Ising model on the NbO net: how to share the energy among clusters

The infinite NbO net consists of the integer points (x, y, z) with one or two odd coordinates, with metric R² = x² + y² + z². Each site has a spin σ = ±1, and H = Σ J σᵢσⱼ − Σ h σᵢ, counting each pair once, with couplings labelled by symmetry class.

class | R² | example | pairs per site
1 | 1 | (1,0,0) to (1,1,0) | 2
2 | 2 | (1,0,0) to (0,1,0) | 4

Bound the ground-state energy per site, E₀, for (J₁, J₂, h) = (2, 1, 5), (3, −1, 2) and (−3, 1, 5).

With spatial averages M = ⟨σ⟩ and C = ⟨σᵢσⱼ⟩, the energy per site is E = 2J₁C₁ + 4J₂C₂ − hM. If a cluster's energy ε averages to E over its symmetry images, then E₀ ≥ min ε. Equal shares divide each coefficient by the number of such terms in the cluster. Optimized shares, from a linear program, move weight between terms that are congruent under the lattice's symmetries. Consistent marginals also allow differences of congruent products that are not in H, which average to zero too. Every bound is checked exactly on all states. The clusters need not be nested, and a site's letter also stands for its value.

sites | cluster | terms in M, C₁, C₂ | states up to symmetry
6 | a (1,0,0), b (0,1,0), c (1,1,0), d (0,0,1), e (1,0,1), f (0,1,1) | 6, 6, 6 | 13
10 | a (0,0,−1), b (−1,−1,0), c (0,−1,0), d (1,−1,0), e (−1,0,0), f (1,0,0), g (−1,1,0), k (0,1,0), l (1,1,0), m (0,0,1) | 10, 8, 12 | 153
14 | a (−1,0,−1), b (0,0,−1), c (1,0,−1), d (−1,−1,0), e (0,−1,0), f (1,−1,0), g (−1,0,0), k (1,0,0), l (−1,1,0), m (0,1,0), o (1,1,0), p (−1,0,1), r (0,0,1), s (1,0,1) | 14, 16, 20 | 1422

The 6-site cluster can be checked by hand. The table below lists its states up to symmetry, with their sums of the terms in M, C₁, C₂, and their energies.
For (2, 1, 5), equal shares for (M, C₁, C₂) are (−5/6, 2/3, 2/3), which gives ε₁ ≥ −13/3.
For (3, −1, 2), equal shares are (−1/3, 1, −2/3), which gives ε₂ ≥ −10.
For (−3, 1, 5), equal shares are (−5/6, −1, 2/3), which gives ε₃ ≥ −7.

abcdef | sums of its terms | 6ε₁ | 3ε₂ | 6ε₃
++++++ | 6, 6, 6 | 18 | 0 | −42
+++++− | 4, 2, 2 | −4 | −2 | −24
++++−− | 2, −2, 2 | −10 | −12 | 10
+++−+− | 2, 2, −2 | −10 | 8 | −30
+++−−− | 0, 2, −2 | 0 | 10 | −20
++−+−− | 0, −6, 6 | 0 | −30 | 60
++−−++ | 2, −2, −2 | −26 | −4 | −6
++−−+− | 0, −2, −2 | −16 | −2 | 4
++−−−− | −2, −2, 2 | 10 | −8 | 30
+−+−−− | −2, 2, −2 | 10 | 12 | −10
+−−−−+ | −2, −2, −2 | −6 | 0 | 14
+−−−−− | −4, 2, 2 | 36 | 6 | 16
−−−−−− | −6, 6, 6 | 78 | 12 | 18

For (2, 1, 5), take σ = −1 only where x + y ≡ 0 mod 2 (3-site cell). Its moments (M, C₁, C₂) are (1/3, −1/3, −1/3), so E₀ ≤ −13/3. The table gives a lowest state of each cluster under equal shares, and its lower bounds. Gaps, in brackets, are relative to the ordering energy (a uniformly random configuration’s energy minus this one’s), 13/3. Consistent marginals gain nothing over optimized shares on these clusters. An entry “same” repeats the bound to its left.

sites | lowest state | equal | optimized
6 | ++−−++ | −13/3 | same
10 | ++−+−−+−++ | −19/3 (46%) | −13/3
14 | +−+−+−++−+−+−+ | −179/35 (18%) | −13/3

So E₀ = −13/3. On 10 sites equal shares pick ++−+−−+−++, which, averaged over the cluster's symmetries, gives ⟨ce⟩ = 1 but ⟨ac⟩ = −1, although these are congruent.

For (3, −1, 2), take σ = −1 only where x + y + z ≡ 0 mod 2 (6-site cell). Its moments are (0, −1, 1), so E₀ ≤ −10. Gaps, in brackets, are relative to the ordering energy, 10. Consistent marginals gain nothing over optimized shares on these clusters.

sites | lowest state | equal | optimized
6 | ++−+−− | −10 | same
10 | +−+−++−+−+ | −52/5 (4.0%) | −10
14 | +−++−+−−+−++−+ | −72/7 (2.9%) | −10

So E₀ = −10. On 10 sites equal shares pick +−+−++−+−+, which gives ⟨b⟩ = −1 but ⟨a⟩ = 1.

For (−3, 1, 5), take σ = +1 everywhere. Its moments are (1, 1, 1), so E₀ ≤ −7. Gaps, in brackets, are relative to the ordering energy, 7. Consistent marginals gain nothing over optimized shares on these clusters.

sites | lowest state | equal | optimized
6 | ++++++ | −7 | same
10 | −++++++++− | −31/3 (48%) | −7
14 | ++++++++++++++ | −7 | same

So E₀ = −7.

The linear programs for the two largest clusters took 0.06 s on 10 sites and 1 s on 14 sites.